Ground state of 8 particles with the Coulomb repulsion 1/r on a hemisphere

8 identical classical particles lie on the part z ≥ 0 of the sphere ρ² + z² = 1 (ρ is the distance from the z axis). Each of the 28 pairs adds v = 1/r, with r the straight-line distance. Enclose the lowest energy E₀ over all configurations.

Bounds, including the cost of any other n, are rounded outwards (lower ones down, upper ones up). Gaps come from the printed bounds, and shares of the gap are rounded so that they add up.

The tangent in r² at r = 1.51 gives v ≥ 0.99337 − 0.14523r² (rounded outwards). All points lie in a ball of squared radius 1, so Σ_pairs r² ≤ 64, and E₀ ≥ 18.51. A regular 8-gon at ρ = 1 has the distances 0.765, 1.414, 1.848, 2. Unrounded, they give v = 1.3066, 0.70711, 0.54120, 0.50000, so E₀ ≤ 22.44.

The best of 600 numerical descents (point group C2v), with its particles grouped by place on the meridian, and with distances and energies from the unrounded positions:
particles | ρ | z | azimuths φ (°) | nearest r | Σv within
2 | 0.496 | 0.869 | 148 328 | 0.991 | 1.00890
6 | 1 | 0 | 0 58 117 180 238 297 | 0.977 | 10.97243
Pairs between rows add 8.92169. The total, verified and rounded up, gives E₀ ≤ 20.9031.

Let K(x, x′) = Σ_m K_m(s, s′) cos m(φ − φ′), s being the place on the meridian. If each K_m is a positive semidefinite form in a few functions of s, then Σ_ij K, with i = j included, is a sum of squares. Subtracting it and sharing the one-body terms among the pairs gives E₀ ≥ 28 min [v − 2K(x, x′) + W(x) + W(x′)] with W = −K(x, x)/7. With functions adapted to the trial configuration above, a semidefinite program picks K at sampled positions, and the minimum is then bounded rigorously on small cells that cover all positions. Its dual, the relaxed optimum, is a pair distribution that no configuration need have. The table gives its (uncertified) particle count and mean z in zones cut midway between the rows above. Gaps are relative to 8a|v′(a)| = 8.19, with a = 0.977 the median nearest distance.
functions for m = 0, 1, … | relaxed optimum | lower bound | gap | seconds
3 1 1 | 1.15 at 0.95, 6.85 at ≈0 | 19.79 | 14% | 3.9
3 2 1 1 | 1.71 at 0.87, 6.29 at ≈0 | 20.554 | 4.3% | 3.9
5 3 2 2 1 1 | 2 at 0.87, 6 at ≈0 | 20.8937 | 0.11% | 4.4
6 5 4 3 3 2 2 1 | 2 at 0.87, 6 at ≈0 | 20.8982 | 0.060% | 5.2
8 7 6 5 5 4 4 3 2 2 1 1 | 2 at 0.87, 6 at ≈0 | 20.8987 | 0.054% | 5.7

A harmonic costs nothing on a thin ring where its own sum vanishes. On the trial's largest row, the unrounded angles give Σ_ij cos m(φ − φ′) = 0, 0.04, 0, 0.13, 0, 35.39, 0, 0.61, 0, 0.71, 0 for m = 1 to 11. Of the best kernel's gap of 0.0044 (with shares from unrounded values), 76% is the trial's Σ_ij K, led by m = 2 (34%), m = 4 (25%), m = 10 (10%) and m = 8 (7%). Passing from sampled positions to whole cells loses 12%, and the rest is pairs above the minimum.

The number n of particles with z > cos(21π/64) ≈ 0.514 is 2 in the trial and 2 in the best kernel's relaxed optimum. Once n is fixed, pairs with two, one or no particles there can have separate minima. For n = 2 a new kernel gives 1 × 0.728587 + 12 × 0.7559853 + 15 × 0.7398664 ≥ 20.8984. One more kernel is made for n = 0 to 1 together and one for n = 3 to 8 together (15 s in all), and each n takes the best bound from any kernel, the earlier ones included:
n | E, at least
0 | 21.2964
1 | 21.0733
2 | 20.8987
3 | 21.1618
4 | 21.4505
5 to 8 | 21.6756
Every ground state thus has n = 2, and any other n costs at least 0.17 more. In all, 20.8987 ≤ E₀ ≤ 20.9031, a gap of 0.054% against the tangent's 29%.